A three-state model of the occupation of 11a′ in HOAu, bounded by hand

HOAu lies in the yz plane, with z pointing from O to Au and H on the +y side. It has O–H = 0.97 Å, O–Au = 1.97 Å and ∠HOAu = 104°. Take the Coulomb Hamiltonian Ĥ of 6 electrons (22 more are frozen) in 8 orbitals: 9a′² 4a″² 10a′² of Hartree–Fock (RHF) in def2-TZVP (whose core potential replaces a further 60 electrons, not counted in the labels), and the span of their 5 most occupied MP2 natural virtuals. A is the occupation of 11a′, the number of electrons in that orbital.

Keep only the RHF determinant Φ and the normalized parts 4a″ 10a′ → 11a′ 5a″ of ĤΦ and 10a′² → 11a′² of ĤΦ. In that order, rounding defines a finite model. With rows separated by semicolons, the energy above Φ's, in 0.01 Eh, is
H = [0, 12, 7; 12, 141, 11; 7, 11, 77],
and A = 0.1B, with
B = [0, 0, 0; 0, 10, 0; 0, 0, 20].
Enclose ⟨B⟩ in the lowest eigenvector ψ of H, whose eigenvalue is E₀. Bounds are rounded outwards.

The bounds on s² and 2sΔ, and the second proof's energy U, are rounded up before they are used. Widths and the percentage come from the printed numbers.

Without its first row and column, H has Gershgorin discs that start at 141 − 11 = 130 and 77 − 11 = 66. By interlacing, its second eigenvalue is at least β = 66. The discs of B give 0 ≤ B ≤ 20. A trial vector with mean energy U and variance σ² is within an angle of ψ whose sine s obeys s² ≤ σ²/(σ² + (β − U)²). If B has mean b and variance Δ² in it, splitting ψ along and across it gives b − 2sΔ − s²(b − 0) ≤ ⟨B⟩ ≤ b + 2sΔ + s²(20 − b).

Φ itself has U = b = 0, σ² = 12² + 7² = 193 and Δ² = 0. So s² ≤ 193/(193 + 66²) ≈ 0.0425, 2sΔ ≤ 0, and ⟨B⟩ lies in [0.00, 0.85].

First-order perturbation theory gives (1, −12/141, −7/77), and 20 times that rounds to v = (20, −2, −2). Then v·v = 408, Hv = (−38, −64, −36) and Bv = (0, −20, −40), so U = −560/408 ≈ −1.3725, σ² = 6836/408 − U² ≈ 14.871, b = 120/408 ≈ 0.294 and Δ² = 2000/408 − b² ≈ 4.815. So s² ≤ 14.871/(14.871 + 67.373²) ≈ 0.00327, 2sΔ ≤ 0.251, and ⟨B⟩ lies in [0.04, 0.61].

Correcting each entry but the first by its residual over H_ii − U gives (20, −2 + 66.7/142.4, −2 + 38.7/78.4), and 5 times that rounds to v = (100, −8, −8). Then v·v = 10128, Hv = (−152, −16, −4) and Bv = (0, −80, −160), so U = −15040/10128 ≈ −1.484992, σ² = 23376/10128 − U² ≈ 0.10286, b = 1920/10128 ≈ 0.190 and Δ² = 32000/10128 − b² ≈ 3.124. So s² ≤ 0.10286/(0.10286 + 67.485²) ≈ 2.26×10⁻⁵, 2sΔ ≤ 0.0169, and ⟨B⟩ lies in [0.172, 0.207].

Correcting each entry but the first by its residual over H_ii − U gives (100, −8 + 27.9/142.5, −8 + 15.9/78.5), and 5 times that rounds to v = (500, −39, −39). Then v·v = 253042, Hv = (−741, 72, 68) and Bv = (0, −390, −780), so U = −375960/253042 ≈ −1.48576126, σ² = 558889/253042 − U² ≈ 0.0011943, b = 45630/253042 ≈ 0.180 and Δ² = 760500/253042 − b² ≈ 2.973. So s² ≤ 0.0011943/(0.0011943 + 67.486²) ≈ 2.63×10⁻⁷, 2sΔ ≤ 0.00177, and ⟨B⟩ lies in [0.1785, 0.1822].

A second proof needs no gap. If H + λB − L is positive, its mean in ψ gives λ⟨B⟩ ≥ L − E₀ ≥ L − U, with U = −1.48576 from the last v. Each L is just under the lowest eigenvalue of H + λB, found numerically, at the best of 12 round λ of each sign. For λ = 0.02 and L = −1.48217 that matrix is [1.48217, 12, 7; 12, 142.68217, 11; 7, 11, 78.88217]. Eliminating from the last row up, exactly but shown rounded, leaves [0.86099, 11.023861; 11.023861, 141.148237], and finally 0.86099 − 11.023861²/141.148237 ≈ 1×10⁻⁵. All pivots are positive, so ⟨B⟩ ≥ (−1.48217 + 1.48576)/0.02 = 0.1795.

For λ = −0.02 and L = −1.48942 that matrix is [1.48942, 12, 7; 12, 142.28942, 11; 7, 11, 78.08942]. Eliminating from the last row up, exactly but shown rounded, leaves [0.861934, 11.013951; 11.013951, 140.739914], and finally 0.861934 − 11.013951²/140.739914 ≈ 1×10⁻⁵. All pivots are positive, so ⟨B⟩ ≤ (−1.48942 + 1.48576)/(−0.02) = 0.183.

The two intervals are about equally wide. Together they put ⟨B⟩ in [0.1795, 0.1822], and this model's ⟨A⟩ in [0.01795, 0.01822]. Diagonalization (uncertified) gives E₀ = −1.48577, a second eigenvalue of 75.5 against β = 66, and ⟨B⟩ = 0.181, of whose size the width is 1.5%. With all ¹A′ states of these orbitals, ⟨A⟩ would be 0.02; the bounds cover neither the truncation nor the rounding.